Lowest level of a polyomino of 14 squares with repulsive walls

A B · · ·
C D E F G
H I J K ·
L M · N ·

In the union of these 14 unit squares, a particle has the energy ∫|∇ψ|² + ∮αψ², so that ∂ψ/∂n + αψ = 0 on the boundary. Here α = 1 on every wall. Bound the lowest eigenvalue λ, in the continuum. How does λ respond to a change of one wall?

Bounds are rounded outwards (lower ones down, upper ones up). Gaps come from the printed bounds.

A constant ψ gives λ ≤ (1×20)/14 = 10/7. Along a straight run of squares, the energy per unit probability is at least the lowest level of an interval with the same length and end coefficients.

direction | runs | length | α at the ends | level ≥
along x | AB, LM | 2 | 1, 1 | 0.7401
along x | CDEFG | 5 | 1, 1 | 0.2087
along x | HIJK | 4 | 1, 1 | 0.2899
along x | N | 1 | 1, 1 | 1.7070
along y | ACHL, BDIM | 4 | 1, 1 | 0.2899
along y | EJ | 2 | 1, 1 | 0.7401
along y | FKN | 3 | 1, 1 | 0.4340
along y | G | 1 | 1, 1 | 1.7070

No square's two runs are cheaper than C's, so slicing gives λ ≥ 0.4986.

From above, try a piecewise bilinear ψ with these corner values:

 5  8  5  ·  ·  ·
 9 15 12  8  5  2
11 18 18 13  6  2
 9 15 12  8  5  ·
 5  8  5  2  2  ·

Summed over A to N, ∫|∇ψ|² = (312 + 348 + 292 + 144 + 304 + 220 + 76 + 292 + 144 + 304 + 220 + 312 + 348 + 144)/6 = 1730/3 and ∫ψ² = (3234 + 3774 + 6466 + 9000 + 6004 + 2410 + 544 + 6466 + 9000 + 6004 + 2410 + 3234 + 3774 + 720)/36 = 15760/9. The integral of ψ² is 2944/3 where α = 1. So λ ≤ 7011/7880 ≤ 0.8898.

Hersch's method gives each shared edge its own number p, and adds p∫ψ² over that edge to the energy on one side and −p∫ψ² on the other, which changes nothing in total. Each square then separates into intervals with these Robin coefficients at their ends (α at walls), and λ is at least the lowest square's level. The table gives each interval's two coefficients and its ground state, with rounded constants and coordinates measured within the square, and adds up the exact levels, each rounded down.

square | x ends: ground state | y ends: ground state | level ≥
A | (1, −0.12): cos(0.763x − 0.92) | (−0.347, 1): sin(0.501(1−y) + 0.46) | 0.5822 + 0.2505 = 0.8327
B | (0.12, 1): cos(0.942x − 0.13) | (−0.532, 1): sinh(0.235(1−y) + 0.24) | 0.8873 − 0.0554 = 0.8319
C | (1, −0.164): cos(0.722x − 0.95) | (0, 0.347): cos(0.557y) | 0.5213 + 0.3103 = 0.8316
D | (0.164, 0.232): cos(0.618x − 0.26) | (0, 0.532): cos(0.671y) | 0.3822 + 0.4497 = 0.8319
E | (−0.232, 0.433): cos(0.307x + 0.65) | (−0.002, 1): cos(0.859y + 0.0023) | 0.0941 + 0.7376 = 0.8317
F | (−0.433, 0.945): sin(0.296(1−x) + 0.30) | (0.003, 1): cos(0.863y − 0.0035) | 0.0877 + 0.7439 = 0.8316
G | (−0.945, 1): sinh(0.935(1−x) + 1.7) | (1, 1): cos(1.31y − 0.65) | −0.8749 + 1.7070 = 0.8321
H | (1, −0.164): cos(0.722x − 0.95) | (0.347, 0): cos(0.557(1−y)) | 0.5213 + 0.3103 = 0.8316
I | (0.164, 0.232): cos(0.618x − 0.26) | (0.532, 0): cos(0.671(1−y)) | 0.3822 + 0.4497 = 0.8319
J | (−0.232, 0.425): cos(0.298x + 0.66) | (1, 0.002): cos(0.862y − 0.86) | 0.0886 + 0.7427 = 0.8313
K | (−0.425, 1): sin(0.355(1−x) + 0.34) | (0.945, −0.003): cos(0.840y − 0.84) | 0.1257 + 0.7062 = 0.8319
L | (1, −0.12): cos(0.763x − 0.92) | (1, −0.347): sin(0.501y + 0.46) | 0.5822 + 0.2505 = 0.8327
M | (0.12, 1): cos(0.942x − 0.13) | (1, −0.532): sinh(0.235y + 0.24) | 0.8873 − 0.0554 = 0.8319
N | (1, 1): cos(1.31x − 0.65) | (1, −0.945): sinh(0.935y + 1.7) | 1.7070 − 0.8749 = 0.8321

Hence λ ≥ 0.8313, set by J. Subdividing tightens this. Each row below uses the optimal p on its grid for the lower bound, and Rayleigh–Ritz with piecewise biquadratic functions for the upper one. Graded parts grow as 1:3:5:… from both ends.

parts per side | numbers p | functions | lower | upper | gap/upper | time
1 | 18 | 77 | 0.8319 | 0.8389 | 0.83% | 8 ms
2 equal | 92 | 265 | 0.8355 | 0.8382 | 0.32% | 10 ms
4 graded | 408 | 977 | 0.83709 | 0.83787 | 0.093% | 30 ms
8 graded | 1712 | 3745 | 0.83761 | 0.83783 | 0.026% | 0.1 s
16 graded | 7008 | 14657 | 0.837764 | 0.837817 | 0.0063% | 0.6 s

With a single wall changed, the same two methods give these enclosures of λ, for seven of the twelve walls.

wall | α | lower | upper
right of M | 1 → 0 | 0.7778 | 0.7781
bottom of N | 1 → 0 | 0.8311 | 0.8313
top of AB | 1 → 0 | 0.7218 | 0.7220
right of G | 1 → 0 | 0.8321 | 0.8323
bottom of LM | 1 → 0 | 0.7220 | 0.7222
top of EFG | 1 → 0 | 0.6564 | 0.6568
left of N | 1 → 0 | 0.8215 | 0.8217